Local energies of the spin-3/2 Ising J₁–J₂ chain with a field along x and a field along z

Each site n ∈ ℤ has a spin Sₙ of length 3/2 (ħ = 1), and

H = Σₙ [SᶻₙSᶻₙ₊₁ + 0.5 SᶻₙSᶻₙ₊₂ − 0.75 Sˣₙ − 1.5 Sᶻₙ].

Bound the ground-state energy per site, e, by Barta's inequality with Jastrow functions.

Bounds are rounded outwards (lower ones down, upper ones and ⟨H⟩ up). Gaps come from the printed bounds.

No off-diagonal element in the z basis is positive. The ground state is then nonnegative, so for any ψ > 0, e is an average of the local energy Hψ/ψ per site over configurations, and at least its minimum. For spins of length s and z component m, put ψ = φ Π √binomial(2s, s + m). A step from m to m ± 1 then contributes s ∓ m in place of a square root. Single and double arrows are m = ±½ and ±3/2.

For φ = 1 the local energy is 0 on the repeated pattern ⇑, −1.5 on ↑, 4.5 on ⇓, −1.25 on ⇑↑, −2.25 on ⇑⇓, −3 on ⇑⇑⇓ and −2.5 on ⇑↑⇓, and a search of all patterns finds nothing lower than −3.

For φ = Πₙ u^((Sᶻₙ)²), lowering Sᶻₙ multiplies φ by u^(−2Sᶻₙ + 1) (with the values before the move).

pattern | local energy | at u = 5/3
⇑ | 1.125 − 1.125u⁻² | 0.7200
↑ | −1.125 − 0.375u² | −2.1667
↓ | 0.375 − 0.375u² | −0.6667
⇓ | 5.625 − 1.125u⁻² | 5.2200
⇑⇑⇓ | −1.875 − 1.125u⁻² | −2.2800
⇑↑↓ | −1.375 − 0.375u⁻² − 0.25u² | −2.2044
⇑↑⇓ | −1.625 − 0.75u⁻² − 0.125u² | −2.2422

Each piece of the local energy depends on at most three consecutive spins, so a configuration is a path through overlapping words, and the lowest is a cycle. The table shows a few, including the lowest from a search of them all, the pattern ⇑⇑⇓, so e ≥ −2.28.

For φ = Πₙ u^(Sᶻₙ) v^((Sᶻₙ)²) w^(2 SᶻₙSᶻₙ₊₁), lowering Sᶻₙ multiplies φ by u⁻¹ v^(−2Sᶻₙ + 1) w^(−2Sᶻₙ₋₁ − 2Sᶻₙ₊₁).

pattern | local energy | at u = 3/2, v = 3/2, w = 5/6
⇑ | 1.125 − 1.125u⁻¹v⁻²w⁻⁶ | 0.1297
↑ | −0.375 − 0.75u⁻¹w⁻² − 0.375uv²w² | −1.9739
↓ | 1.125 − 0.375u⁻¹v²w² − 0.75uw⁻² | −0.8856
⇓ | 5.625 − 1.125uv⁻²w⁻⁶ | 3.3855
⇑⇑⇓ | −1.875 − 0.75u⁻¹v⁻² − 0.375uv⁻²w⁶ | −2.18095
⇑↑⇓ | −1.375 − 0.375(u⁻¹v⁻²w² + uv⁻²w⁴) − 0.25u⁻¹ − 0.125uv² | −2.1613
⇑⇑⇓↑↑⇓ | −29/24 − 0.375(u⁻¹v⁻² + uv⁻²w⁴) − 0.25u⁻¹w² − 0.125uv²w⁻² | −2.1632

With words of three spins, the search finds no cycle below the pattern ⇑⇑⇓, so e ≥ −2.1810.

A matrix-product state of bond dimension 16 gives e ≤ −2.0985. Each row below optimizes one factor for every product of z components of its type. The factors printed above were simplified, so a row of the same type can do better. A gap is the distance to −2.0985 as a fraction of |e| ≈ 2.0985.

products | factors | e ≥ | gap | some lowest patterns | ⟨H⟩ in ψ | time
one site, degree ≤ 2 | 2 | −2.25001 | 7.2% | ↑, ⇑⇑⇓, ⇑↑⇓ | −0.74999 | 0.01 s
pairs, distance ≤ 1 | 3 | −2.175 | 3.6% | ⇑⇑⇓, ⇑⇑⇓↑↑⇓, ⇑⇑⇓↑⇑↓⇑↑⇓ | −1.581 | 0.01 s
pairs, distance ≤ 2 | 4 | −2.148 | 2.4% | ⇑⇑⇓, ⇑↑⇓, ⇑↓↑ | −1.801 | 0.02 s
pairs, distance ≤ 3 | 5 | −2.129 | 1.5% | ⇑⇑⇓, ⇑⇑⇓↑⇑⇓, ⇑⇑↓⇑⇑⇓↑↑⇓ | not computed | 0.2 s
degree ≤ 4, distance ≤ 1 | 9 | −2.157 | 2.8% | ⇑⇑⇓, ⇑↑⇓, ⇑⇑⇓↓⇓ | −1.610 | 0.07 s
degree ≤ 4, distance ≤ 2 | 19 | −2.113 | 0.69% | ↓, ⇑⇑↓, ⇑⇑⇓ | −1.918 | 0.3 s

So local energies and that state give −2.113 ≤ e ≤ −2.0985. The lower bound comes from the optimized factors of the row “degree ≤ 4, distance ≤ 2”, by a separate certificate that is not printed. For comparison, locally translation-invariant density matrices on three spins give e ≥ −2.1084 (0.04 s), a gap of 0.0099, which is 1.5 times narrower than the 0.0145 of local energies. Altogether, with those density matrices, −2.1084 ≤ e ≤ −2.0985.